A strict-correlation bound on the ground state of three electrons hopping on 7 sites of a simple cubic lattice

A finite lattice model has three spin-polarized electrons, at most one per site. The sites are A (0,0,0), B (1,0,0), C (1,1,0), D (1,2,0), E (0,0,1), F (1,0,1), G (2,0,1). The Coulomb pair energy 100/r is rounded to w = 100, 71, 58, 50, 45, 41 at squared distances r² = 1, 2, 3, 4, 5, 6. An attraction −w to each of A, C and E (−140 on the site itself) gives the rounded site energies v = A −311, B −271, C −269, D −186, E −298, F −242, G −153. With n_i counting the particles on site i, the Hamiltonian is Ĥ = T + Σ v_i n_i + W, where W is the total repulsion and T hops with amplitude −t = −50 along the bonds AB, AE, BC, BF, CD, EF, FG. E₀ is its lowest eigenvalue.

Bounds are rounded outwards (lower ones down, upper ones up). Gaps come from the printed numbers.

The pair energies are
    B   C   D   E   F   G
A 100  71  45 100  71  45
B     100  50  71 100  71
C         100  58  71  58
D              41  45  41
E                 100  50
F                     100

Upper bounds. Without hopping, the best configuration (list of occupied sites) is ACE, with repulsion 71 + 100 + 58 = 229 and site energy −878, so E₀ ≤ −649. A trial vector from diagonalizing 35 states gives E₀ ≤ −773.95, with ⟨n⟩ = A 0.83, B 0.23, C 0.62, D 0.22, E 0.44, F 0.53, G 0.13. Gaps are relative to the 124.95 that hopping gains.

Lower bounds. For any potential u, Ĥ = (T + Σ (v_i + u_i) n_i) + (W − Σ u_i n_i). The first part describes free fermions, and is at least the sum of its lowest filled levels, which are rounded down here. The second is classical, and is at least its minimum over the 35 configurations.
1. Take u = 0. The filled levels sum to −392.66 − 320.94 − 287.22 = −1000.82. The classical minimum is 131, at ADG. So E₀ ≥ −869.82 (gap 77%).
2. Take u = −v, which leaves bare hopping. The filled levels sum to −113.82 − 59.30 − 32.08 = −205.20. The classical minimum is 229 − 878 = −649, at ACE. So E₀ ≥ −854.20 (gap 64%).
3. Take the mean field of the trial occupations, Σ_{j≠i} w_ij ⟨n_j⟩, rounded and shifted: u = (6, 91, 17, 0, 46, 35, 16). The filled levels sum to −359.82 − 292.65 − 262.83 = −915.30. The classical minimum is 162 − 137 = 25, at BDE. So E₀ ≥ −890.30 (gap 93%).
4. Maximize over u, which is Kohn–Sham theory with the strictly correlated functional, and round: u = (99, 96, 60, 0, 85, 73, 30). The filled levels sum to −305.18 − 258.08 − 205.69 = −768.95. The classical minimum is 213 − 232 = −19, at ACF (tied with AEG, BDE and BEG). So E₀ ≥ −787.95 (gap 11%).

Before u is rounded, mixtures of the free ground states and of the classical minima share one density, A 0.74, B 0.26, C 0.58, D 0.25, E 0.42, F 0.58, G 0.16 (uncertified; rounding makes them total 2.99). The determinant of the filled levels is itself a trial state, with energy at most −771.6. The gap of 14.00 has two sources: the trial vector lies 1.92 above step 4's sum of levels and 12.08 above its classical minimum. Eight of the vector's likeliest configurations are
configuration | repulsion W | Σu | W − Σu above its minimum | probability
ACF | 71 + 71 + 71 = 213 | 232 | 0 | 0.259
ACE | 71 + 100 + 58 = 229 | 244 | 4 | 0.190
ADF | 45 + 71 + 45 = 161 | 172 | 8 | 0.094
ADE | 45 + 100 + 41 = 186 | 184 | 21 | 0.062
ABE | 100 + 100 + 71 = 271 | 280 | 10 | 0.054
ACG | 71 + 45 + 58 = 174 | 189 | 4 | 0.051
ABF | 100 + 71 + 100 = 271 | 268 | 22 | 0.050
CEF | 58 + 71 + 100 = 229 | 218 | 30 | 0.043

Changing the hopping, with u optimized anew and each gap relative to that hopping's gain:
t | E₀ ≥, with u = 0 | E₀ ≥, best u | E₀ ≤ | gap
2 | −750.5 | −649.483 | −649.398 | 21%
5 | −754.4 | −651.922 | −651.435 | 20%
20 | −783.6 | −683.77 | −679.58 | 14%
50 | −869.9 | −787.95 | −773.95 | 11%
200 | −1446.9 | −1386.77 | −1370.26 | 2.3%